Exactly solvable pieces for the mixed-spin (1, 1/2) Heisenberg model on the J₁–J₂ Lieb lattice, J = (−1, 2/3)

Spins 1 (A sites) and 1/2 (B sites) sit on the infinite J₁–J₂ Lieb lattice. Its 2D cell has three sites (A1, A2, B), and B(0,1) is B shifted by (0,1) cells. Each cell's eight bonds form two symmetry classes:
class 1, J₁ = −1: A1–B, A1–B(0,1), A2–B, A2–B(1,0) (first neighbours, making a connected net)
class 2, J₂ = 2/3: A1–A2, A1–A2(−1,0), A1–A2(0,1), A1–A2(−1,1) (second neighbours, making a connected net)
H = Σ J Sᵢ·Sⱼ counts each bond once, with ħ = 1. Bound the ground-state energy per site, e.

Decimal bounds are rounded outwards (lower ones down, upper ones up). Gaps and percentages come from the printed numbers.

Let cₖ be the mean of ⟨S·S⟩ over class k. The classes have 4/3 and 4/3 bonds per site, so e = −(4/3)c₁ + (8/9)c₂. An operator inequality on a small piece, averaged over its symmetry copies, constrains c₁ and c₂ in any state. Minimizing e under such constraints gives a lower bound. A piece's sites are numbered as listed, and a sum of spins shares its letter with its quantum number.

Single bonds allow −1 ≤ c₁ ≤ 1/2 for spins 1/2 and 1 and −2 ≤ c₂ ≤ 1 for spins 1 and 1, so e ≥ −22/9, with the optimum c = (1/2, −2).

Stars.
(a) On the four-arm star {A1, A2, A2(−1,0), A2(0,1), A2(−1,1)}, K = S₂+S₃+S₄+S₅ and T = S₁+K give S₁·K = (1/2)T(T+1) − (1/2)K(K+1) − 1, with minimum −5 at (K, T) = (4, 3) (next −4 at (3, 2), then −3 at (2, 1)). Its four bonds of class 2 give 4c₂ ≥ −5, which the last optimum's −8 violates.
By c₁ ≤ 1/2 and (a), e = (4/3)(−c₁) + (2/9)(4c₂) ≥ −2/3 − 10/9 = −16/9, now at c = (1/2, −5/4).

Simplices gain nothing, as c = (1/2, −5/4) still satisfies the one inequality kept for these pieces: 2c₁ + c₂ ≥ −2, from equal weights on the triangle {B, A1, A2}.

Complete multipartite pieces.
(b) On the square {A1, A1(1,0), A2, A2(0,1)} (opposite corners first), K = S₁+S₂, L = S₃+S₄ and T = K+L give K·L = (1/2)T(T+1) − (1/2)L(L+1) − (1/2)K(K+1), with minimum −6 at (K, L, T) = (2, 2, 0) (next −5 at (2, 2, 1)). Its four bonds of class 2 give 4c₂ ≥ −6, which the last optimum's −5 satisfies.
They gain nothing, as c = (1/2, −5/4) still satisfies all 3 inequalities kept for these pieces. The others are 2c₁ + 4c₂ ≥ −7, from equal weights on the complete bipartite graph of 2 + 3 sites {A1, A1(0,1), B(0,1), A2(0,1), A2(−1,1)}; and 4c₁ + 4c₂ ≥ −6, from equal weights on the square pyramid {B, A1, A1(0,−1), A2, A2(−1,0)}.

Pieces with weighted inner bonds.
(c) On the square pyramid {B, A1, A1(0,−1), A2, A2(−1,0)}, K = S₂+S₃, L = S₄+S₅, M = K+L and T = S₁+M give −2S₁·M + K·L = −T(T+1) + (3/2)M(M+1) − (1/2)L(L+1) − (1/2)K(K+1) + 3/4, with minimum −6 at (K, L, M, T) = (2, 2, 0, 1/2) and (2, 2, 1, 3/2) (next −5 at (2, 2, 2, 5/2)). Its bonds 1–2, 1–3, 1–4, 1–5 (class 1) and 2–4, 2–5, 3–4, 3–5 (class 2), counted with their weights, give −8c₁ + 4c₂ ≥ −6, which the last optimum's −9 violates.
By (a) and (c), e = (1/18)(4c₂) + (1/6)(−8c₁ + 4c₂) ≥ −5/18 − 1 = −23/18, now at c = (1/8, −5/4).

Trial states give upper bounds.
Point the spins in a plane, with A1 at 0°, A2 at 160°, B at 80° in every cell. Then c₁ = (1/2)cos 80° and c₂ = cos 160°, so e ≤ −0.9510.
Put A2 down and A1 and B up in every cell. Then 2 of 4 and 4 of 4 bonds are antiparallel, so c = (0, −1) and e ≤ −8/9 < −0.8888.
On each antiparallel bond of class 2, with i up and j down, now apply exp(−2iθ SˣᵢSʸⱼ), and write s = sin θ, u = cos θ. These gates commute, and a partner of spin S shortens a site's mean spin by u^(2S). Summing 2S over a site's partners gives m = 8 (A1, A2) and 0 (B). With g = uᵐ⁻¹, a gated bond's ⟨S·S⟩ is multiplied by gᵢgⱼ + s(gᵢ + gⱼ), and any other's by u^(2S) for each partner that its ends don't share:
  c₁ = 0
  c₂ = −u¹⁴ − 2su⁷
At s = 0.13, c ≈ (0, −1.1325) and e ≤ −1.0066.

Each row keeps the pieces above it, except in the last column. Gaps run from the exact fractions above to the −1.0066 of the gated state, relative to its magnitude.
pieces added | inequalities kept for these pieces (the strongest for each left side) | e ≥ | gap | e ≥ from these and single bonds
single bonds | 4 | −2.4445 | 143% | −2.4445
stars | 6 | −1.7778 | 77% | −1.7778
simplices | 1 | −1.7778 | 77% | −2.4445
complete multipartite pieces | 3 | −1.7778 | 77% | −2.0000
pieces with weighted inner bonds | 28 | −1.2778 | 27% | −1.3027
The last column also rests on:
  18c₁ + 20c₂ ≥ −26, from weights 5 (1–2, 1–3, 1–4, 1–5, 1–6, 1–7) and 2 (2–3, 2–4, 5–6, 5–7) on the 7-site piece {A1, B, A2, A2(−1,0), B(0,1), A2(0,1), A2(−1,1)}
  for complete multipartite pieces, e = (4/3)(−c₁) + (2/9)(4c₂) ≥ −2/3 − 4/3 = −2
  for pieces with weighted inner bonds, e = (16/87)(−8c₁ + 4c₂) + (2/261)(18c₁ + 20c₂) ≥ −32/29 − 52/261 = −340/261
Of the inequalities kept in all rows together, 31 aren't printed above, as no bound in the table needs them.

So −1.2778 ≤ e ≤ −1.0066. The gated state leaves slack 0.4700 in (a) and 1.4700 in (c). Multiplied by 1/18 and 1/6, that is 10% and 90% of the gap of 0.2712. With e ≤ −1.0066, single bonds and the lettered inequalities force c₁ ≥ −0.079; −1.250 ≤ c₂ ≤ −0.382.

Varying J₂ alone also uses:
  −8c₁ + c₂ ≥ −3, from weights 1 (2–3) and −4 (1–2, 1–3) on the triangle {B, A1, A2}
  −16c₁ + 4c₂ ≥ −7, from weights 1 (2–4, 2–5, 3–4, 3–5) and −4 (1–2, 1–3, 1–4, 1–5) on the square pyramid {B, A1, A1(0,−1), A2, A2(−1,0)}
  −24c₁ + 4c₂ ≥ −9, from weights 1 (2–4, 2–5, 3–4, 3–5) and −6 (1–2, 1–3, 1–4, 1–5) on the square pyramid {B, A1, A1(0,−1), A2, A2(−1,0)}
The bound is then a broken line:
J₂ | optimal c | e ≥
0 to 1/8 | (1/2, 1) | −2/3 + (4/3)J₂
1/8 to 1/6 | (3/8, 0) | −1/2
1/6 to 1/4 | (1/4, −3/4) | −1/3 − J₂
1/4 to 2 | (1/8, −5/4) | −1/6 − (5/3)J₂
From J₂ = 0 to 1/8 the bound equals the energy of the fully polarized state, which is therefore a ground state there.